Ground-state bootstrap of three planar rotors with gear-like coupling

The angles φⱼ have period 2π, and nⱼ = −i ∂/∂φⱼ has no cut-off. H = n₁² + n₂² + n₃² + V, with
  V = −6 cos 2φ₂ − cos(φ₂ + φ₃) − cos(2φ₁ + φ₃).
Bound the ground energy E₀ on both sides.

Bounds are rounded outwards (lower ones down, upper ones up). Gaps and growth factors come from the printed numbers.

The ground state is invariant under φ₁ → φ₁ + π and (φ₁, φ₂, φ₃) → (−φ₁, −φ₂, −φ₃). For an angle θ, write i[H, θ] = 2κm with [θ, m] = i, and V′ = i[m, V]. The stationarity of m sin tθ is the recursion 2κt⟨m cos tθ m⟩ = ⟨V′ sin tθ⟩ − ½κt³⟨cos tθ⟩. For instance, at t = 1:
  θ = 2φ₁ + φ₃: κ = 5, m = 0.4n₁ + 0.2n₃, V′ = 0.2 sin(φ₂ + φ₃) + sin(2φ₁ + φ₃)
    ⟨m cos θ m⟩ = 0.05 − 0.25⟨cos(2φ₁ + φ₃)⟩ + 0.01⟨cos(2φ₁ − φ₂)⟩ − 0.01⟨cos(2φ₁ + φ₂ + 2φ₃)⟩ − 0.05⟨cos(4φ₁ + 2φ₃)⟩
  θ = 2φ₂: κ = 4, m = 0.5n₂, V′ = 6 sin 2φ₂ + 0.5 sin(φ₂ + φ₃)
    ⟨m cos θ m⟩ = (12 − 8⟨cos 2φ₂⟩ + ⟨cos(φ₂ − φ₃)⟩ − 12⟨cos 4φ₂⟩ − ⟨cos(3φ₂ + φ₃)⟩)/32
  θ = φ₂ + φ₃: κ = 2, m = 0.5n₂ + 0.5n₃, V′ = 6 sin 2φ₂ + sin(φ₂ + φ₃) + 0.5 sin(2φ₁ + φ₃)
    ⟨m cos θ m⟩ = (2 − 4⟨cos(φ₂ + φ₃)⟩ + 12⟨cos(φ₂ − φ₃)⟩ + ⟨cos(2φ₁ − φ₂)⟩ − 12⟨cos(3φ₂ + φ₃)⟩ − 2⟨cos(2φ₂ + 2φ₃)⟩ − ⟨cos(2φ₁ + φ₂ + 2φ₃)⟩)/16

For a real periodic F, H is the local energy ε = (H exp F)/exp F plus a positive form in the operators ∂ⱼ − ∂ⱼF. Take
  F = 0.77 cos 2φ₂ + 0.18 cos(φ₂ + φ₃) + 0.18 cos(2φ₁ + φ₃)
  ∂₁F = −0.36 sin(2φ₁ + φ₃)
  ∂₂F = −1.54 sin 2φ₂ − 0.18 sin(φ₂ + φ₃)
  ∂₃F = −0.18 sin(φ₂ + φ₃) − 0.18 sin(2φ₁ + φ₃)
  ε = −1.2992 − 2.92 cos 2φ₂ − 0.64 cos(φ₂ + φ₃) − 0.2772 cos(φ₂ − φ₃) − 0.1 cos(2φ₁ + φ₃) − 0.0324 cos(2φ₁ − φ₂) + 1.1858 cos 4φ₂ + 0.2772 cos(3φ₂ + φ₃) + 0.0324 cos(2φ₂ + 2φ₃) + 0.0324 cos(2φ₁ + φ₂ + 2φ₃) + 0.081 cos(4φ₁ + 2φ₃)
A sum of squares proves ε ≥ −4.3, so E₀ ≥ −4.3. With more harmonics,
  F = 0.93 cos 2φ₂ + 0.31 cos(φ₂ + φ₃) + 0.14 cos(φ₂ − φ₃) + 0.17 cos(2φ₁ + φ₃) − 0.05 cos 4φ₂ − 0.02 cos(3φ₂ + φ₃)
  ε = −1.93975 − 1.8832 cos 2φ₂ − 0.5288 cos(φ₂ + φ₃) − 0.3086 cos(φ₂ − φ₃) − 0.0238 cos(2φ₁ + φ₂) − 0.15 cos(2φ₁ + φ₃) − 0.0527 cos(2φ₁ − φ₂) + 0.9242 cos 4φ₂ + 0.4046 cos(3φ₂ + φ₃) + 0.3224 cos(3φ₂ − φ₃) + 0.1017 cos(2φ₂ + 2φ₃) + 0.0196 cos(2φ₂ − 2φ₃) + 0.0527 cos(2φ₁ + φ₂ + 2φ₃) + 0.0238 cos(2φ₁ − φ₂ + 2φ₃) + 0.0034 cos(2φ₁ − 3φ₂) + 0.07225 cos(4φ₁ + 2φ₃) − 0.372 cos 6φ₂ − 0.1736 cos(5φ₂ + φ₃) − 0.028 cos(5φ₂ − φ₃) − 0.0248 cos(4φ₂ + 2φ₃) − 0.0034 cos(2φ₁ + 3φ₂ + 2φ₃) + 0.02 cos 8φ₂ + 0.012 cos(7φ₂ + φ₃) + 0.002 cos(6φ₂ + 2φ₃)
Now ε ≥ −3.96, so E₀ ≥ −3.96.

At level L, an operator O combines products of up to L of V's exponentials, and of up to L − 1 with one nⱼ. Every state has ⟨O†O⟩ ≥ 0, and the ground state is stationary and has ⟨O†[H, O]⟩ ≥ 0 too. The least and greatest ⟨H⟩ that they allow bound E₀, by exactly checked semidefinite duals. The gap is from the lower bound to the best trial energy, relative to the energy gained from V, −E₀ ≈ 3.26.

L | operators | lower, from ⟨O†O⟩ alone | lower | upper | gap | seconds
1 | 10 | −3.88 | −3.66 | none | 0.12 | 0.08
2 | 46 | −3.327 | −3.282 | −0.30 | 0.0058 | 2

Trial states give E₀ ≤ −3.185 (a product state) and E₀ ≤ −3.263 (all |nⱼ| ≤ 9). With constraints left out at level 2:

restriction | lower | distance from the best trial energy grows by
no exponential multiplies an nⱼ | −3.38 | ×6.2
only multiples of one term's angle | −3.288 | ×1.3
⟨O†[H, O]⟩ ≥ 0 only at level 1, stationarity kept | −3.323 | ×3.2
no new operator uses 2φ₂ | −3.55 | ×15
no new operator uses φ₂ + φ₃ | −3.348 | ×4.5

The constraints bound other means too. The last two columns are uncertified.

mean of | certified at level 2, with ⟨H⟩ ≤ the trial energy | an optimum of ⟨O†O⟩ ≥ 0 at level 1 | product state
cos(2φ₁ + φ₃) | [0.187, 0.228] | 0.33 | 0.097
cos(φ₂ + φ₃) | [0.50, 0.61] | 0.62 | 0.58
cos 2φ₂ | [0.694, 0.719] | 0.72 | 0.71
n₁² | [0.077, 0.126] | 0.13 | 0.048
n₁n₂ | [−0.011, 0.010] | −0.00059 | 0 within 10⁻⁴
n₃² | [0.18, 0.29] | 0.18 | 0.25

Second-order perturbation theory gives −4.85, which is provably too low. The harmonic approximation min V + ½Σω, with min V ≈ −8 and ω ≈ 1.21, 3.23, 7.08, gives −2.24, which is provably too high.